A Jastrow factor for the transverse-field Ising model on a graph of eight sites and eight bonds

Each site has a spin ½ with Pauli matrices X, Y, Z, and a string is a product of these. Enclose the lowest eigenvalue E₀ of
  (a) H = Z₁Z₂ + Z₂Z₃ + 3Z₂Z₄ + 3Z₃Z₅ + Z₄Z₆ + Z₄Z₇ + Z₅Z₈ + Z₇Z₈ − 4X₁ − X₂ − X₃ − 4X₄ − X₅ − 4X₆ − 2X₇ − 2X₈
  (b) H = 2Z₁Z₂ + 2Z₂Z₃ + Z₂Z₄ + 2Z₃Z₅ + 2Z₄Z₆ + 2Z₄Z₇ + Z₅Z₈ + 2Z₇Z₈ − 2X₁ − 2X₂ − 5X₃ − 2X₄ − 2X₅ − 2X₆ − 5X₇ − 2X₈

Bounds are rounded outwards (lower ones down, upper ones up). Percentages come from the rounded numbers as printed.

(a) Call a bond broken if its ZZ term is positive, and let ψ be the product of a factor x for each broken bond. No off-diagonal element of H is positive, so the least value of Hψ/ψ is a lower bound (Barta). Flipping a spin multiplies ψ by x for each of its bonds that breaks, and by 1/x for each that heals. Divide the size of each ZZ coupling into shares for its first and second site. Then Hψ/ψ is a sum over sites of a field term, the coefficient of X times those factors, and a bond term, the shares of the broken bonds minus those of the others. Each site can be minimized separately. Take
bond | x | shares of its two sites
1–2 | 4/5 | 1, 0
2–3 | 2/3 | 3/4, 1/4
2–4 | 2/3 | 1/2, 5/2
3–5 | 2/5 | 3/2, 3/2
4–6 | 6/7 | 1/2, 1/2
4–7 | 4/5 | 1/2, 1/2
5–8 | 3/4 | 1/4, 3/4
7–8 | 3/4 | 1/2, 1/2
Each line names a site's bonds, and gives its field term plus its bond term for every pattern, in binary order with 1 for broken (00, 01, 10, 11 for two bonds):
  site 1 (1–2), x = (4/5), shares (1): −16/5 − 1, −5 + 1; least −21/5
  site 2 (1–2, 2–3, 2–4), x = (4/5, 2/3, 2/3), shares (0, 3/4, 1/2): −16/45 − 5/4, −4/5 − 1/4, −4/5 + 1/4, −9/5 + 5/4, −5/9 − 5/4, −5/4 − 1/4, −5/4 + 1/4, −45/16 + 5/4; least −65/36
  site 3 (2–3, 3–5), x = (2/3, 2/5), shares (1/4, 3/2): −4/15 − 7/4, −5/3 + 5/4, −3/5 − 5/4, −15/4 + 7/4; least −121/60
  site 4 (2–4, 4–6, 4–7), x = (2/3, 6/7, 4/5), shares (5/2, 1/2, 1/2): −64/35 − 7/2, −20/7 − 5/2, −112/45 − 5/2, −35/9 − 3/2, −144/35 + 3/2, −45/7 + 5/2, −28/5 + 5/2, −35/4 + 7/2; least −97/18
  site 5 (3–5, 5–8), x = (2/5, 3/4), shares (3/2, 1/4): −3/10 − 7/4, −8/15 − 5/4, −15/8 + 5/4, −10/3 + 7/4; least −41/20
  site 6 (4–6), x = (6/7), shares (1/2): −24/7 − 1/2, −14/3 + 1/2; least −25/6
  site 7 (4–7, 7–8), x = (4/5, 3/4), shares (1/2, 1/2): −6/5 − 1, −32/15, −15/8, −10/3 + 1; least −7/3
  site 8 (5–8, 7–8), x = (3/4, 3/4), shares (3/4, 1/2): −9/8 − 5/4, −2 − 1/4, −2 + 1/4, −32/9 + 5/4; least −19/8
So E₀ ≥ −21/5 − 65/36 − 121/60 − 97/18 − 41/20 − 25/6 − 7/3 − 19/8 = −8761/360 ≥ −24.3362.

For an upper bound, take these blocks side by side (unnormalized, with Z = 1 on ↑):
  3|↑⟩ + 4|↓⟩ on site 1, with ⟨X₁⟩ = 24/25, ⟨Z₁⟩ = −7/25
  2|↑↑⟩ + 5|↑↓⟩ + |↓↑⟩ + |↓↓⟩ on sites 2 and 4, with ⟨X₂⟩ = 14/31, ⟨Z₂⟩ = 27/31, ⟨X₄⟩ = 22/31, ⟨Z₄⟩ = ⟨Z₂Z₄⟩ = −21/31
  |↑↑⟩ + |↑↓⟩ + 6|↓↑⟩ + |↓↓⟩ on sites 3 and 5, with ⟨X₃⟩ = ⟨X₅⟩ = 14/39, ⟨Z₃⟩ = ⟨Z₃Z₅⟩ = −35/39, ⟨Z₅⟩ = 35/39
  5|↑⟩ + 4|↓⟩ on site 6, with ⟨X₆⟩ = 40/41, ⟨Z₆⟩ = 9/41
  |↑↑⟩ + 2|↑↓⟩ + |↓↑⟩ + |↓↓⟩ on sites 7 and 8, with ⟨X₇⟩ = ⟨X₈⟩ = 6/7, ⟨Z₇⟩ = 3/7, ⟨Z₈⟩ = ⟨Z₇Z₈⟩ = −3/7
A term's mean is the product of its parts' means in the blocks. This gives ⟨H⟩ = (−7/25)·(27/31) + (27/31)·(−35/39) + 3·(−21/31) + 3·(−35/39) + (−21/31)·(9/41) + (−21/31)·(3/7) + (35/39)·(−3/7) − 3/7 − 4·(24/25) − 14/31 − 14/39 − 4·(22/31) − 14/39 − 4·(40/41) − 2·(6/7) − 2·(6/7) ≤ −22.1815.

Hence −24.3362 ≤ E₀ ≤ −22.1815, a gap of 9.7% of the trial energy's depth below the spectrum's mean (at 0). Numerically (uncertified) E₀ ≈ −22.5288, so the lower bound has 84% of the slack.

(b) Take
bond | x | shares of its two sites
1–2 | 3/5 | 1, 1
2–3 | 4/5 | 1/2, 3/2
2–4 | 7/8 | 1/2, 1/2
3–5 | 3/4 | 5/4, 3/4
4–6 | 3/5 | 1, 1
4–7 | 4/5 | 1/2, 3/2
5–8 | 4/5 | 1/2, 1/2
7–8 | 3/4 | 5/4, 3/4
The site terms are
  sites 1 (1–2) and 6 (4–6), x = (3/5), shares (1): −6/5 − 1, −10/3 + 1; least −7/3
  site 2 (1–2, 2–3, 2–4), x = (3/5, 4/5, 7/8), shares (1, 1/2, 1/2): −21/25 − 2, −192/175 − 1, −21/16 − 1, −12/7, −7/3, −64/21 + 1, −175/48 + 1, −100/21 + 2; least −71/25
  sites 3 (2–3, 3–5) and 7 (4–7, 7–8), x = (4/5, 3/4), shares (3/2, 5/4): −3 − 11/4, −16/3 − 1/4, −75/16 + 1/4, −25/3 + 11/4; least −23/4
  site 4 (2–4, 4–6, 4–7), x = (7/8, 3/5, 4/5), shares (1/2, 1, 1/2): −21/25 − 2, −21/16 − 1, −7/3, −175/48 + 1, −192/175 − 1, −12/7, −64/21 + 1, −100/21 + 2; least −71/25
  site 5 (3–5, 5–8), x = (3/4, 4/5), shares (3/4, 1/2): −6/5 − 5/4, −15/8 − 1/4, −32/15 + 1/4, −10/3 + 5/4; least −49/20
  site 8 (5–8, 7–8), x = (4/5, 3/4), shares (1/2, 3/4): −6/5 − 5/4, −32/15 + 1/4, −15/8 − 1/4, −10/3 + 5/4; least −49/20
So E₀ ≥ −7/3 − 71/25 − 23/4 − 71/25 − 49/20 − 7/3 − 23/4 − 49/20 = −2006/75 ≥ −26.7467.

For an upper bound, take these blocks side by side:
  3|↑↑⟩ + 2|↑↓⟩ + 6|↓↑⟩ + 2|↓↓⟩ on sites 1 and 2, with ⟨X₁⟩ = 44/53, ⟨X₂⟩ = 36/53, ⟨Z₂⟩ = 37/53, ⟨Z₁Z₂⟩ = −27/53
  |↑↑⟩ + |↑↓⟩ + 2|↓↑⟩ + |↓↓⟩ on sites 3 and 5, with ⟨X₃⟩ = ⟨X₅⟩ = 6/7, ⟨Z₃⟩ = ⟨Z₃Z₅⟩ = −3/7, ⟨Z₅⟩ = 3/7
  2|↑↑⟩ + 2|↑↓⟩ + 6|↓↑⟩ + 3|↓↓⟩ on sites 4 and 6, with ⟨X₄⟩ = 36/53, ⟨Z₄⟩ = −37/53, ⟨X₆⟩ = 44/53, ⟨Z₄Z₆⟩ = −27/53
  |↑↑⟩ + 2|↑↓⟩ + |↓↑⟩ + |↓↓⟩ on sites 7 and 8, with ⟨X₇⟩ = ⟨X₈⟩ = 6/7, ⟨Z₇⟩ = 3/7, ⟨Z₈⟩ = ⟨Z₇Z₈⟩ = −3/7
This gives ⟨H⟩ = 2·(−27/53) + 2·(37/53)·(−3/7) + (37/53)·(−37/53) + 2·(−3/7) + 2·(−27/53) + 2·(−37/53)·(3/7) + (3/7)·(−3/7) + 2·(−3/7) − 2·(44/53) − 2·(36/53) − 5·(6/7) − 2·(36/53) − 2·(6/7) − 2·(44/53) − 5·(6/7) − 2·(6/7) ≤ −23.6575.

Hence −26.7467 ≤ E₀ ≤ −23.6575, a gap of 13% of the trial energy's depth below the spectrum's mean (at 0). Numerically E₀ ≈ −24.4883, so the lower bound has 73% of the slack.